Weighted clusters for a compass-type model on a bond-depleted face-centred cubic lattice, K = (1, 0.8)

Spins 1/2 with Pauli matrices σ = (X, Y, Z) sit on an infinite face-centred cubic lattice with 1/3 of its bonds removed. Its 3D cell has three sites (A1 to A3), and A3(−1,0,1) is A3 shifted by (−1,0,1) cells. Each cell's twelve bonds form two symmetry classes:
class 1, K₁ = 1: x-bonds A1–A2, A1–A3(−1,0,1), A2–A3(−1,0,0); y-bonds A1–A2(0,−1,0), A1–A3(0,−1,1), A2–A3 (making a connected net)
class 2, K₂ = 0.8: x-bonds A1–A1(0,1,0), A2–A2(1,0,0), A3–A3(1,−1,0); y-bonds A1–A1(1,−1,0), A2–A2(0,1,0), A3–A3(1,0,0) (making sheets)
H = Σ K σᵞᵢσᵞⱼ counts each bond once. Here γ is the bond's own axis. Bound the ground-state energy per site, e.

Bounds are rounded outwards (lower ones down, upper ones up). Unless stated otherwise, gaps and percentages come from the printed numbers.

Let k₁, k₂ be the means of ⟨σᵞσᵞ⟩ over each class. Then e = 2k₁ + 1.6 k₂. A symmetry that permutes the bonds' axes permutes X, Y and Z with them, by a rotation that includes time reversal if the permutation is odd. A site's half of its bonds splits by axis into anticommuting sums, with norms (1.8, 1.8) at A1. Their squares add, so e ≥ −√(1.8² + 1.8²) ≥ −2.5456.

Any state bounds e from above. These repeat a unit along the given cell vectors, perhaps with commuting or disjoint gates on top, so that interval arithmetic can evaluate them on the infinite lattice.
optimized unit | repeated by | e ≤
six unentangled spins | (1,0,0) (1,−2,0) (0,1,−1) | −1.4955
six spins with 24 commuting gates exp(−iθSᶻSᶻ), one a bond, in local axes | (1,0,0) (1,−2,0) (0,1,−1) | −1.5590
one 12-site cluster | (2,0,0) (1,0,−1) (0,2,0) | −1.5399
one 12-site cluster joined by three 4-site gates | (2,0,0) (1,0,−1) (0,2,0) | −1.5652

For Anderson's cluster bound, spread one cell's total couplings, 6 for k₁ and 4.8 for k₂, over the matching terms in a cluster, to make an operator W. Averaged over its symmetry copies, ⟨W⟩ = 3e in the ground state, so e ≥ λ/3 for its lowest eigenvalue λ. The weights can be tuned, and other terms added with weights that cancel over equivalent places, since neither changes that average. These are five of 46 clusters tried with tuned weights, each the best trade-off of bound and simplicity in its size range, except V, picked as a weaker contrast:
I, a triangle with two of its 16 neighbours: A1, A2, A1(0,1,0), A2(0,−1,0), A2(0,1,0)
II, a triangle with four of its 16 neighbours: A1, A2, A1(0,1,0), A2(0,−1,0), A2(0,1,0), A1(1,0,0), A2(1,0,0)
III, a triangle with six of its 16 neighbours: A1, A2, A1(0,1,0), A1(−1,1,0), A2(−1,0,0), A3(−1,0,1), A3(0,0,1), A1(1,0,0), A2(0,−1,0)
IV, a triangle with eight of its 16 neighbours: A1, A2, A1(0,1,0), A1(−1,1,0), A2(−1,0,0), A3(−1,0,1), A3(0,0,1), A1(1,0,0), A1(−1,2,0), A3(−1,1,1), A2(0,−1,0)
V, a class-2 square with six of its 20 neighbours and one further site: A1, A1(0,1,0), A1(1,0,0), A1(1,−1,0), A1(1,1,0), A1(2,−1,0), A1(2,0,0), A2, A3(0,−1,1), A2(1,0,0), A3(1,−1,1)

The table has certified lower bounds on e, with the number of free weights in brackets. The gap is from a row's best bound to the best trial state's energy, relative to that energy's magnitude, 1.5652.
cluster | sites | bonds by class | equal weights | tuned weights | added pair terms | added four-site terms | gap | seconds
I | 5 | 4+3 | −2.4090 | −2.3246 (5) | −2.2718 (18) | −2.2718 (39) | 45% | 0.1
II | 7 | 5+5 | −2.2750 | −2.2017 (8) | −1.8455 (37) | not run | 18% | 0.4
III | 9 | 8+6 | −2.1211 | −2.0246 (12) | −1.8097 (70) | not run | 16% | 3
IV | 11 | 10+9 | −2.0626 | −1.9632 (17) | −1.7625 (116) | not run | 13% | 23
V | 11 | 8+10 | −2.1976 | −2.1813 (7) | −1.7919 (47) | not run | 14% | 7
On IV, tuned weights close 20% of the gap from −2.0626 and added pair terms 40%.

Number the sites of III from 1 to 9. Each row's terms share its weight evenly.
for | terms | equal weight | mean in a ground state of that W | tuned weight
k₁ | 1–2 | 0.75 | −0.482 | 0.87
k₁ | 1–6 | 0.75 | −0.389 | 1.228
k₁ | 1–9 | 0.75 | −0.772 | 0.915
k₁ | 2–3 | 0.75 | 0.372 | 1.029
k₁ | 3–7 | 0.75 | −0.854 | 0.829
k₁ | 4–5 | 0.75 | −0.737 | 0.112
k₁ | 4–6 | 0.75 | −0.714 | 0.8
k₁ | 7–8 | 0.75 | −0.423 | 0.217
k₂ | 1–3 | 0.8 | −0.427 | 1.27
k₂ | 1–4 | 0.8 | −0.772 | 0.915
k₂ | 2–5 | 0.8 | −0.657 | 0.387
k₂ | 2–9 | 0.8 | −0.656 | 1.036
k₂ | 3–8 | 0.8 | −0.854 | 0.26
k₂ | 6–7 | 0.8 | −0.838 | 0.932
Equal weights let k₁ be −0.854 on 3–7 but 0.372 on the equivalent 2–3. Tuning gives these two terms the weights 0.83 and 1.0, and both means become −0.548 in a mixture of the tuned W's lowest states. With these rounded weights, interval Cholesky factorization proves W ≥ −6.0743, so e ≥ −2.0248. The table's −2.0246 comes from a separate certificate, with the weights tuned to seven decimals.

That optimum still tells apart operators that the lattice makes equivalent. Added terms equalize the sets (a), (b) and (c) in turn, each the best of up to four tried, using 17 of the 58 further free weights.
set | added terms | mean just before its turn | weight
(a) | Y₁Y₂ | 0.286 | −0.016
(a) | Y₁Y₆ | 0.331 | −0.025
(a) | X₁X₉ | 0.000 | −0.123
(a) | X₂X₃ | 0.580 | 0.564
(a) | X₃X₇ | 0.000 | −0.16
(a) | X₄X₅ | 0.000 | −0.09
(a) | X₄X₆ | 0.000 | −0.279
(a) | Y₇Y₈ | 0.927 | 0.129
(b) | X₁X₅ | 0.316 | 0.195
(b) | Y₁Y₅ | 0.323 | −0.361
(b) | X₂X₈ | −0.205 | −0.302
(b) | Y₂Y₈ | 0.336 | 0.305
(b) | X₃X₆ | 0.372 | 0.439
(b) | Y₃Y₆ | 0.186 | −0.276
(c) | X₁X₈ | −0.085 | −0.113
(c) | Y₁Y₈ | 0.003 | 0.037
(c) | X₃X₄ | 0.104 | 0.236
(c) | Y₃Y₄ | 0.009 | 0.098
(c) | X₅X₉ | 0.153 | 0.117
(c) | Y₅Y₉ | −0.314 | −0.375
The 14 earlier weights are now 1.727, 1.064, 1.117, 1.158, 0.265, 0.17, 0.281, 0.218, 1.969, 0.893, 0.554, 0.657, 0.563, 0.164. With this rounding, W ≥ −5.5738, so e ≥ −1.8580, a gain of 0.1668. With unrounded weights, the three steps bring 58%, 26% and 16% of the gain. The table's −1.8097 comes from a separate certificate, with all 70 free weights tuned to seven decimals.

The best lower bound is the table's entry for IV with added pair terms, whose certificate isn't printed. So −1.7625 ≤ e ≤ −1.5652, which is 0.0697 to 0.2670 below the unentangled state's −1.4955.
uncertified mean | optimum of cluster IV | best trial state | difference × coefficient in e
k₁ | −0.5000 | −0.4351 | 0.1298
k₂ | −0.4765 | −0.4345 | 0.0672
The last column adds up to 0.1970, which differs from cluster IV's gap of 0.1973 owing to rounding.

Retuning cluster IV, without added terms, at other values of K₂ gives these bounds, beside its uncertified means:
K₂ | e ≥ | k₁ | k₂
0.2 | −1.4039 | −0.63 | −0.35
0.4 | −1.5641 | −0.60 | −0.44
0.6 | −1.7543 | −0.58 | −0.50
1 | −2.1845 | −0.53 | −0.57
1.2 | −2.4147 | −0.51 | −0.58
1.6 | −2.8932 | −0.47 | −0.61
Used as a trial state at another K₂, the original ground state has energy e + (2k₂)(K₂ − 0.8), which can't be below that row's bound. Since e ≤ −1.5652, K₂ = 1.6 gives k₂ ≥ (−2.8932 + 1.5652)/1.6 ≥ −0.830 and K₂ = 0.2 gives k₂ ≤ (−1.4039 + 1.5652)/(−1.2) ≤ −0.134.